Lowest level of a polyomino of 16 squares with repulsive walls

· A · · · ·
· B C D E ·
F G H I J ·
K L · M N O
· · · P · ·

In the union of these 16 unit squares, a particle has the energy ∫|∇ψ|² + ∮αψ², so that ∂ψ/∂n + αψ = 0 on the boundary. Here α = 0.5 on every wall. Bound the lowest eigenvalue λ, in the continuum. Then bound the probabilities of some well-occupied squares.

Bounds, including those on probabilities, are rounded outwards (lower ones down, upper ones up). Gaps and the probabilities' ranges come from the printed bounds.

A constant ψ gives λ ≤ (0.5×24)/16 = 3/4. Along a straight run of squares, the energy per unit probability is at least the lowest level of an interval with the same length and end coefficients.

direction | runs | length | α at the ends | level ≥
along x | A, P | 1 | 0.5, 0.5 | 0.9219
along x | BCDE | 4 | 0.5, 0.5 | 0.1850
along x | FGHIJ | 5 | 0.5, 0.5 | 0.1386
along x | KL | 2 | 0.5, 0.5 | 0.4267
along x | MNO | 3 | 0.5, 0.5 | 0.2644
along y | ABGL, DIMP | 4 | 0.5, 0.5 | 0.1850
along y | CH, FK | 2 | 0.5, 0.5 | 0.4267
along y | EJN | 3 | 0.5, 0.5 | 0.2644
along y | O | 1 | 0.5, 0.5 | 0.9219

No square's two runs are cheaper than G's, so slicing gives λ ≥ 0.3236.

From above, try a piecewise bilinear ψ with these corner values:

 ·  6  5  ·  ·  ·  ·
 ·  9 11 13 12  9  ·
 7 11 15 17 16 12  ·
 9 12 12 14 15 10  5
 7  9  7  9 10  8  6
 ·  ·  ·  5  5  ·  ·

Summed over A to P, ∫|∇ψ|² = (132 + 112 + 120 + 102 + 148 + 88 + 46 + 78 + 28 + 136 + 76 + 106 + 156 + 156 + 84 + 124)/6 = 282 and ∫ψ² = (2226 + 4816 + 7116 + 7620 + 5476 + 3466 + 5644 + 7608 + 8662 + 6388 + 3118 + 3652 + 5262 + 4236 + 1932 + 1954)/36 = 6598/3. The integral of ψ² is 5962/3 where α = 0.5. So λ ≤ 3827/6598 ≤ 0.5801.

Hersch's method gives each shared edge its own number p, and adds p∫ψ² over that edge to the energy on one side and −p∫ψ² on the other, which changes nothing in total. Each square then separates into intervals with these Robin coefficients at their ends (α at walls), and λ is at least the lowest square's level. The table gives each interval's two coefficients and its ground state, with rounded constants and coordinates measured within the square, and adds up the exact levels, each rounded down.

square | x ends: ground state | y ends: ground state | level ≥
A | (0.5, 0.5): cos(0.960x − 0.48) | (−0.575, 0.5): cosh(0.610(1−y) + 1.2) | 0.9219 − 0.3716 = 0.5503
B | (0.5, −0.205): cos(0.418x − 0.87) | (−0.088, 0.575): cos(0.612y + 0.14) | 0.1750 + 0.3741 = 0.5491
C | (0.205, −0.017): cos(0.417x − 0.46) | (−0.044, 0.5): cos(0.613y + 0.072) | 0.1735 + 0.3754 = 0.5489
D | (0.017, 0.175): cos(0.428x − 0.040) | (−0.052, 0.5): cos(0.605y + 0.086) | 0.1831 + 0.3659 = 0.5490
E | (−0.175, 0.5): cos(0.463x + 0.36) | (−0.078, 0.5): cos(0.579y + 0.13) | 0.2139 + 0.3348 = 0.5487
F | (0.5, −0.331): sin(0.0576x + 0.11) | (0.108, 0.5): cos(0.740y − 0.15) | 0.0033 + 0.5468 = 0.5501
G | (0.331, −0.142): cos(0.365x − 0.74) | (0.36, 0.088): cos(0.645y − 0.51) | 0.1335 + 0.4157 = 0.5492
H | (0.142, −0.059): cos(0.269x − 0.49) | (0.5, 0.044): cos(0.690y − 0.63) | 0.0726 + 0.4766 = 0.5492
I | (0.059, 0.134): cos(0.434x − 0.14) | (0.339, 0.052): cos(0.600y − 0.51) | 0.1886 + 0.3604 = 0.5490
J | (−0.134, 0.5): cos(0.516x + 0.25) | (0.217, 0.078): cos(0.532y − 0.39) | 0.2659 + 0.2835 = 0.5494
K | (0.5, −0.146): cos(0.501x − 0.78) | (0.5, −0.108): cos(0.546y − 0.74) | 0.2508 + 0.2982 = 0.5490
L | (0.146, 0.5): cos(0.766x − 0.19) | (0.5, −0.36): sinh(0.196y + 0.41) | 0.5872 − 0.0383 = 0.5489
M | (0.5, 0.075): cos(0.715x − 0.61) | (0.575, −0.339): sin(0.195y + 0.33) | 0.5110 + 0.0380 = 0.5490
N | (−0.075, 0.575): cos(0.625x + 0.12) | (0.5, −0.217): cos(0.399y − 0.90) | 0.3901 + 0.1593 = 0.5494
O | (−0.575, 0.5): cosh(0.610(1−x) + 1.2) | (0.5, 0.5): cos(0.960y − 0.48) | −0.3716 + 0.9219 = 0.5503
P | (0.5, 0.5): cos(0.960x − 0.48) | (0.5, −0.575): cosh(0.610y + 1.2) | 0.9219 − 0.3716 = 0.5503

Hence λ ≥ 0.5487, set by E. Subdividing tightens this. Each row below uses the optimal p on its grid for the lower bound, and Rayleigh–Ritz with piecewise biquadratic functions for the upper one. Graded parts grow as 1:3:5:… from both ends.

parts per side | numbers p | functions | lower | upper | gap/upper | time
1 | 20 | 89 | 0.5492 | 0.5549 | 1.0% | 10 ms
2 equal | 104 | 305 | 0.5521 | 0.5544 | 0.41% | 20 ms
4 graded | 464 | 1121 | 0.55340 | 0.55405 | 0.12% | 50 ms
8 graded | 1952 | 4289 | 0.55383 | 0.55401 | 0.032% | 0.2 s
16 graded | 8000 | 16769 | 0.553949 | 0.553994 | 0.0081% | 0.9 s

Add a potential ±v where the ground state has probability P. As a trial state it gives λ(±v) ≤ λ ± vP, so with λ ≤ 0.553994, Hersch's lower bounds on λ(+v) and λ(−v) confine P.

place | v | λ(+v) ≥ | λ(−v) ≥ | proved range of P | best trial state
I | 0.05 | 0.559342 | 0.548379 | 10.6% to 11.3% | 11.0%
H | 0.05 | 0.558845 | 0.548893 | 9.7% to 10.3% | 9.9%
D | 0.05 | 0.558769 | 0.548938 | 9.5% to 10.2% | 9.8%
C | 0.05 | 0.558533 | 0.549191 | 9.0% to 9.7% | 9.3%